A donor beside a square quantum well in a magnetic field

An electron between hard walls at z = 0 and 0.75 has H = ½(p + A)² − 1/r, with r measured from z = −0.1875 on the axis, and A = (−y, x), in effective atomic units. In the continuum, enclose E, the lowest level with L_z = −1, measured from (8/9)π² + 1.

Bounds are rounded outwards (lower ones down, upper ones up), with the costs Δ rounded down, and θ and the lowest K up. Percentages come from the printed bounds, and the one after “at most” is rounded up.

With ρ the distance in the plane, 1/r ≤ 1/ρ, and dropping the diamagnetic term gives the two-dimensional level n = 3/2, E ≥ −2/9 − 2, the last term being B(L_z − 1)/2.

Subband n is sin(nπz/0.75). The next six subbands, 2, 3, 4, 5, 6 and 7, cost 3, 8, 15, 24, 35 and 48 times (8/9)π² more than the lowest, or at least Δ = 26.3, 70.1, 131, 210, 307 and 421. Hydrogen's ground state and the diamagnetic inequality give ⟨1/r⟩ ≤ √(2⟨K⟩) for the whole kinetic energy K. The ratio of that bound to K's excess over the threshold falls as K grows. So in the higher subbands it is greatest at their lowest K, about 36.1, where it's √72.2/26.3 ≤ θ = 0.33. So 0.67Δ is left after the attraction. Let V(ρ) be the elements of 1/r from the lowest subband, with V₁ the diagonal one. Keeping that subband alone, the planar well of depth V₁ bounds E from above. Completing a square with each higher subband's remaining cost gives the deeper well W = V₁ + ΣV²/(0.67Δ), which bounds it from below. The table shows three of the V. Its W sums five, unrounded, and charges the rest of the variance to the sixth Δ.
ρ | 1/ρ | V₁ | V to 2 | V to 3 | V to 4 | variance of 1/r | W | 2.04/ρ − 1.651 + 0.5ρ²
0.03 | 33.3 | 1.90 | 0.49 | 0.15 | 0.089 | 0.28 | 1.91 | 66.3
0.05 | 20.0 | 1.89 | 0.49 | 0.15 | 0.086 | 0.27 | 1.90 | 39.2
0.08 | 12.5 | 1.87 | 0.48 | 0.14 | 0.081 | 0.26 | 1.89 | 23.9
0.1 | 10.0 | 1.86 | 0.46 | 0.13 | 0.077 | 0.24 | 1.87 | 18.8
0.2 | 5.00 | 1.75 | 0.39 | 0.093 | 0.052 | 0.16 | 1.76 | 8.57
0.4 | 2.50 | 1.48 | 0.23 | 0.030 | 0.019 | 0.056 | 1.48 | 3.53
0.7 | 1.43 | 1.12 | 0.10 | 0.0016 | 0.0063 | 0.010 | 1.12 | 1.51
1 | 1.00 | 0.870 | 0.049 | −0.0022 | 0.0030 | 0.0024 | 0.870 | 0.889
2 | 0.500 | 0.481 | 0.0084 | −9.2e-4 | 6.0e-4 | 7.1e-5 | 0.481 | 1.37
3 | 0.333 | 0.327 | 0.0027 | −3.4e-4 | 2.0e-4 | 7.2e-6 | 0.327 | 3.53
The last column is proved to exceed W, so E ≥ −2 + 1.651 − 2.04²/(2·1.5²) ≥ −1.274. The mean squared separation along z is 0.5625·(31/48 − 0.5/π²) ≈ 0.3348, so far out V₁ ≈ 1/ρ − 0.167/ρ³.

Fine staircases put V₁'s level between −0.777491 and −0.777242, so E ≤ −0.777242. All the V² add up to the variance of 1/r in the lowest subband, so W's sum can stop after a few terms, with the remainder charged to the next Δ:
terms | next Δ | lower | gap/binding | seconds
0 | 26.3 | −0.777810 | 0.073% | 0.4
1 | 70.1 | −0.777806 | 0.073% | 0.4
2 | 131 | −0.777806 | 0.073% | 0.4
3 | 210 | −0.777806 | 0.073% | 0.4
5 | 421 | −0.777806 | 0.073% | 0.4
So one subband misses at most 0.073% of the binding energy, which is taken at the upper bound. The staircases' own error is 44% of the last gap.

The one-subband state has ⟨ρ⟩ ≈ 1.23 and ⟨V₁⟩ ≈ 0.802, and ⟨V²⟩/Δ is 0.0054/26.3 ≈ 2.1e-4 for 2, 7.4e-5/70.1 ≈ 1.1e-6 for 3, 3.6e-5/131 ≈ 2.7e-7 for 4, 2.8e-6/210 ≈ 1.3e-8 for 5 and 2.7e-6/307 ≈ 8.8e-9 for 6 (uncertified).

Scaling the whole geometry, with each E measured from its own subband:
width | θ | lower | upper | gap/binding
0.225 | 0.096 | −0.926371 | −0.926087 | 0.031%
0.45 | 0.2 | −0.864204 | −0.863878 | 0.038%
0.6 | 0.26 | −0.820396 | −0.819986 | 0.050%
0.75 | 0.33 | −0.777806 | −0.777242 | 0.073%
0.9 | 0.4 | −0.737460 | −0.736649 | 0.11%